Anticommuting sets for six Majorana fermions with eight couplings

The γᵢ are Hermitian, with γᵢγⱼ + γⱼγᵢ = 2δᵢⱼ, and act on 8 states, of both fermion parities. A string is a Hermitian product such as iγ₁γ₂, and squares to 1. Enclose the lowest eigenvalue E₀ of
  (a) H = 2iγ₃γ₅ + iγ₄γ₆ + 2γ₁γ₂γ₃γ₄ − γ₁γ₃γ₄γ₅ − 2γ₁γ₃γ₄γ₆ − 2γ₁γ₃γ₅γ₆ − 2γ₂γ₃γ₄γ₆ + γ₂γ₃γ₅γ₆
  (b) H = 2iγ₃γ₅ + 3iγ₄γ₆ − 2γ₁γ₂γ₃γ₄ − γ₁γ₃γ₄γ₅ − 4γ₁γ₃γ₄γ₆ + 4γ₁γ₃γ₅γ₆ + 4γ₂γ₃γ₄γ₆ + 2γ₂γ₃γ₅γ₆

Bounds are rounded outwards (lower ones down, upper ones up). Percentages come from the rounded numbers as printed.

(a) Giving each term its own lowest eigenvalue, E₀ ≥ −13. These terms anticommute:
  iγ₃γ₅ with γ₁γ₂γ₃γ₄, γ₁γ₃γ₄γ₆, γ₂γ₃γ₄γ₆
  iγ₄γ₆ with γ₁γ₂γ₃γ₄, γ₁γ₃γ₄γ₅, γ₁γ₃γ₅γ₆, γ₂γ₃γ₅γ₆
  γ₁γ₂γ₃γ₄ with γ₁γ₃γ₄γ₅, γ₁γ₃γ₄γ₆, γ₂γ₃γ₄γ₆
  γ₁γ₃γ₄γ₅ with γ₁γ₃γ₄γ₆, γ₁γ₃γ₅γ₆
  γ₁γ₃γ₄γ₆ with γ₁γ₃γ₅γ₆, γ₂γ₃γ₄γ₆
  γ₁γ₃γ₅γ₆ with γ₂γ₃γ₅γ₆
  γ₂γ₃γ₄γ₆ with γ₂γ₃γ₅γ₆
A sum Σ aP of mutually anticommuting strings squares to Σ a², so it is at least −√(Σ a²). Splitting the terms into such groups,
  2γ₁γ₂γ₃γ₄ + 2iγ₃γ₅ − 2γ₁γ₃γ₄γ₆ − 2γ₂γ₃γ₄γ₆ ≥ −√(4 + 4 + 4 + 4) = −4
  iγ₄γ₆ − 2γ₁γ₃γ₅γ₆ + γ₂γ₃γ₅γ₆ ≥ −√(1 + 4 + 1) = −√6
  −γ₁γ₃γ₄γ₅ ≥ −1
and E₀ ≥ −5 − √6 ≥ −7.4495.

Putting a = ⟨P⟩ gives Σ⟨P⟩² ≤ 1 on any such set. These inequalities can be added with weights, even where the sets overlap. The weighted sets
  5 × {iγ₃γ₅, γ₁γ₂γ₃γ₄, γ₁γ₃γ₄γ₆, γ₂γ₃γ₄γ₆}
  1 × {γ₁γ₃γ₄γ₅, γ₁γ₃γ₄γ₆, γ₁γ₃γ₅γ₆}
  1 × {iγ₄γ₆, γ₁γ₃γ₄γ₅, γ₁γ₃γ₅γ₆}
  2 × {iγ₄γ₆, γ₁γ₃γ₅γ₆, γ₂γ₃γ₅γ₆}
add up to 5⟨iγ₃γ₅⟩² + 3⟨iγ₄γ₆⟩² + 5⟨γ₁γ₂γ₃γ₄⟩² + 2⟨γ₁γ₃γ₄γ₅⟩² + 6⟨γ₁γ₃γ₄γ₆⟩² + 4⟨γ₁γ₃γ₅γ₆⟩² + 5⟨γ₂γ₃γ₄γ₆⟩² + 2⟨γ₂γ₃γ₅γ₆⟩² ≤ 9. By Cauchy–Schwarz, with each squared coupling divided by its coefficient in that sum,
  ⟨H⟩² ≤ 9·(4/5 + 1/3 + 4/5 + 1/2 + 4/6 + 4/4 + 4/5 + 1/2) = 243/5,
so E₀ ≥ −9√15/5 ≥ −6.9714.

For an upper bound, start from the uniform mixture with iγ₃γ₅ = −1, iγ₁γ₆ = 1. With c = cos θ and s = sin θ, U = exp(iθG/2) has U†PU = cP + i·sPG if P anticommutes with G. Apply U in turn for
  G = γ₂γ₄γ₅γ₆, c₁ = 21/29, s₁ = 20/29
  G = iγ₁γ₂, c₂ = 4/5, s₂ = −3/5
  G = γ₁γ₂γ₄γ₅, c₃ = 21/29, s₃ = −20/29
  G = iγ₄γ₆, c₄ = 24/25, s₄ = 7/25
Only products of the fixed strings have nonzero means in the starting state, so ⟨iγ₃γ₅⟩ = −c₁c₃ = −441/841, ⟨iγ₄γ₆⟩ = 0, ⟨γ₁γ₂γ₃γ₄⟩ = c₁s₃c₄ = −2016/4205, ⟨γ₁γ₃γ₄γ₅⟩ = c₂s₄ = 28/125, ⟨γ₁γ₃γ₄γ₆⟩ = −s₁s₂ = 12/29, ⟨γ₁γ₃γ₅γ₆⟩ = c₂c₄ = 96/125, ⟨γ₂γ₃γ₄γ₆⟩ = s₁c₂ = 16/29, ⟨γ₂γ₃γ₅γ₆⟩ = s₂c₄ = −72/125. This gives ⟨H⟩ = 2·(−441/841) + 2·(−2016/4205) − 28/125 − 2·(12/29) − 2·(96/125) − 2·(16/29) − 72/125 ≤ −6.2746.

Hence −6.9714 ≤ E₀ ≤ −6.2746, a gap of 11% of the trial energy's depth below the spectrum's mean (at 0). Numerically (uncertified) E₀ ≈ −6.7815, so the upper bound has 73% of the slack. In the numerical ground state the sets have Σ⟨P⟩² ≈ 0.99, 0.94, 0.86, 0.96. Equality in the bound would need, among other things, ⟨γ₁γ₃γ₄γ₅⟩ ≈ 0.65, ⟨γ₁γ₂γ₃γ₄⟩ ≈ −0.52 and ⟨γ₂γ₃γ₅γ₆⟩ ≈ −0.65, where that state has 0.45, −0.46 and −0.55.

(b) Term by term, E₀ ≥ −22. Grouping the terms,
  −2γ₁γ₂γ₃γ₄ + 2iγ₃γ₅ − 4γ₁γ₃γ₄γ₆ + 4γ₂γ₃γ₄γ₆ ≥ −√(4 + 4 + 16 + 16) = −2√10
  3iγ₄γ₆ + 4γ₁γ₃γ₅γ₆ + 2γ₂γ₃γ₅γ₆ ≥ −√(9 + 16 + 4) = −√29
  −γ₁γ₃γ₄γ₅ ≥ −1
and E₀ ≥ −1 − 2√10 − √29 ≥ −12.7098.

The weighted sets
  6 × {iγ₃γ₅, γ₁γ₂γ₃γ₄, γ₁γ₃γ₄γ₆, γ₂γ₃γ₄γ₆}
  1 × {γ₁γ₃γ₄γ₅, γ₁γ₃γ₄γ₆, γ₁γ₃γ₅γ₆}
  1 × {iγ₄γ₆, γ₁γ₃γ₄γ₅, γ₁γ₃γ₅γ₆}
  4 × {iγ₄γ₆, γ₁γ₃γ₅γ₆, γ₂γ₃γ₅γ₆}
add up to 6⟨iγ₃γ₅⟩² + 5⟨iγ₄γ₆⟩² + 6⟨γ₁γ₂γ₃γ₄⟩² + 2⟨γ₁γ₃γ₄γ₅⟩² + 7⟨γ₁γ₃γ₄γ₆⟩² + 6⟨γ₁γ₃γ₅γ₆⟩² + 6⟨γ₂γ₃γ₄γ₆⟩² + 4⟨γ₂γ₃γ₅γ₆⟩² ≤ 12. By Cauchy–Schwarz,
  ⟨H⟩² ≤ 12·(4/6 + 9/5 + 4/6 + 1/2 + 16/7 + 16/6 + 16/6 + 4/4) = 5146/35,
so E₀ ≥ −12.1256.

For an upper bound, start from the uniform mixture with iγ₃γ₅ = iγ₄γ₆ = −1. Apply U in turn for
  G = γ₁γ₄γ₅γ₆, c₁ = 3/5, s₁ = 4/5
  G = γ₂γ₄γ₅γ₆, c₂ = 3/5, s₂ = −4/5
  G = γ₁γ₃γ₄γ₅, c₃ = 4/5, s₃ = 3/5
  G = γ₂γ₃γ₄γ₅, c₄ = 4/5, s₄ = 3/5
Then ⟨iγ₃γ₅⟩ = −c₁c₂ = −9/25, ⟨iγ₄γ₆⟩ = −c₃c₄ = −16/25, ⟨γ₁γ₂γ₃γ₄⟩ = ⟨γ₁γ₃γ₄γ₅⟩ = 0, ⟨γ₁γ₃γ₄γ₆⟩ = s₁c₃ = 16/25, ⟨γ₁γ₃γ₅γ₆⟩ = −s₃ = −3/5, ⟨γ₂γ₃γ₄γ₆⟩ = c₁s₂c₄ − s₁s₃s₄ = −84/125, ⟨γ₂γ₃γ₅γ₆⟩ = −c₃s₄ = −12/25. This gives ⟨H⟩ = 2·(−9/25) + 3·(−16/25) − 4·(16/25) + 4·(−3/5) + 4·(−84/125) + 2·(−12/25) = −11.248.

Hence −12.1256 ≤ E₀ ≤ −11.248, a gap of 7.8% of the trial energy's depth below the spectrum's mean (at 0). Numerically E₀ ≈ −11.8919, so the upper bound has 73% of the slack. In the ground state the sets have Σ⟨P⟩² ≈ 1.00, 0.91, 0.86, 0.99. Equality in the bound would need, among other things, ⟨γ₁γ₃γ₄γ₅⟩ ≈ 0.49, ⟨iγ₄γ₆⟩ ≈ −0.59 and ⟨γ₂γ₃γ₅γ₆⟩ ≈ −0.49, where that state has 0.26, −0.55 and −0.44.